An exciton moving across a magnetic field

An electron and a hole with mass ratio m_h/m_e = 7 have pseudomomentum K = 0.1 across a field B = 0.2, which puts their guiding centres K/B = 0.5 apart. In units with reduced mass and Coulomb coupling 1, their relative motion has H = ½(p + A)² + 0.0021875(x − 0.5)² + 0.0021875y² − 1/r, with A = (−0.075y, 0.075x, 0). Enclose E, the second level with even parity under z → −z, in the 3D continuum.

Bounds, including intermediate ones, are rounded outwards (lower ones down, upper ones up), and each ε up to which W ≥ 0 is proved is rounded down. Gaps and percentages come from the printed numbers.

Expanded, H = H₀ − 1/r with H₀ = ½p² + 0.005ρ² − 0.0021875x + 0.075L_z + 0.000546875, where ρ² = x² + y². Its normal modes have Ω⁴ − 0.03125Ω² + 1.914e-5 = 0, or Ω = 0.025 and 0.175, and motion along z is free. So its spectrum in the sector starts at E₀ = 0.1.

Giving 0.21p² to the attraction puts its level n = 2 at −0.125/0.42. Then H₀ − 0.21p² has Ω⁴ − 0.02285Ω² + 3.063e-8 = 0, or Ω = 0.001158 and 0.1512; and a classical minimum of −0.007383, so it's at least 0.0687. Together, E ≥ −0.2290.

To prove E ≥ ε, show that H − ε has at most one negative eigenvalue. For a share t of the kinetic energy, write H − ε = [t(p² + λ²)/2 − 1/r] + W. The bracket is diagonal in the Sturmians, which are Coulomb functions with the common exponent λ and ⟨1/r⟩ = 1. Its entries are tλn − 1, with n = radial nodes + ℓ + 1, so only the first few are negative. If W ≥ 0, then W ≥ WP(PWP)⁻¹PW for any projector P (Aronszajn), and with P on a few Sturmians that leaves a finite matrix.

Now P takes all Sturmians with n ≤ N. The upper bound is Rayleigh–Ritz's in the same shells, with its own λ, and both are checked in interval arithmetic.
N | functions | λ | t | lower | upper | gap/binding | seconds, given λ
2 | 4 | 1 | 0.42 | −0.145 | −0.1183 | 0.12 | 0.01
3 | 10 | 1 | 0.4 | −0.1277 | −0.1209 | 0.030 | 0.02
5 | 35 | 1 | 0.399 | −0.12543 | −0.12504 | 0.0017 | 0.04
7 | 84 | 1 | 0.399 | −0.1252488 | −0.1252333 | 6.9e-5 | 0.08
10 | 220 | 1.2 | 0.29 | −0.12524061 | −0.12524026 | 1.6e-6 | 0.2
14 | 560 | 1 | 0.39 | −0.12524038154 | −0.12524038079 | 3.3e-9 | 1
The binding energy obeys 0.22524038079 ≤ E₀ − E ≤ 0.22524038154, and relative gaps use its lower end. The earlier lower bound falls short of the best upper one by 46% (shared kinetic energy).

Keeping only the lowest angular momenta, at N = 7 and the same λ, with t searched afresh:
max ℓ | its weight in ψ at N = 14 (uncertified) | lower | upper
0 | 0.0012 | none found | −0.030
1 | 0.9893 | −0.12604 | −0.1233
2 | 0.0015 | −0.12598 | −0.1235
3 | 0.0078 | −0.125271 | −0.125170
4 | 2.9e-5 | −0.125270 | −0.125176

At N = 7 and λ = 1, a small t leaves more Sturmians with tλn < 1, and a large t makes W ≥ 0 fail sooner:
t | 1/(tλ) | W ≥ 0 is proved up to ε = | lower
0.04 | 25.0 | 0.0779 | none found
0.1 | 10.0 | 0.0447 | none found
0.2 | 5.00 | −0.0109 | −0.125297
0.399 | 2.51 | −0.1252 | −0.1252488
0.41 | 2.44 | −0.13278 | −0.13278

The best Ritz function's moments (uncertified) are ⟨1/r⟩ ≈ 0.329, ⟨x²⟩ ≈ 5.75, ⟨y²⟩ ≈ 5.70, ⟨z²⟩ ≈ 3.91, ⟨x⟩ ≈ 0.227 and ⟨L_z⟩ ≈ −1.00.

Other levels, bounded the same way:
sector | level | lower | upper | level − E ≥ | ≤
odd in z | 1 | −0.08477 | −0.08475 | 0.04047 | 0.04050
even in z | 1 | −0.48987 | −0.48983 | −0.36463 | −0.36458

Varying K/B, which leaves E₀ the same:
K/B | binding at least | at most
0.05 | 0.22552 | 0.22555
0.3 | 0.22542 | 0.22544
0.5 | 0.22524 | 0.22525
0.65 | 0.22502 | 0.22505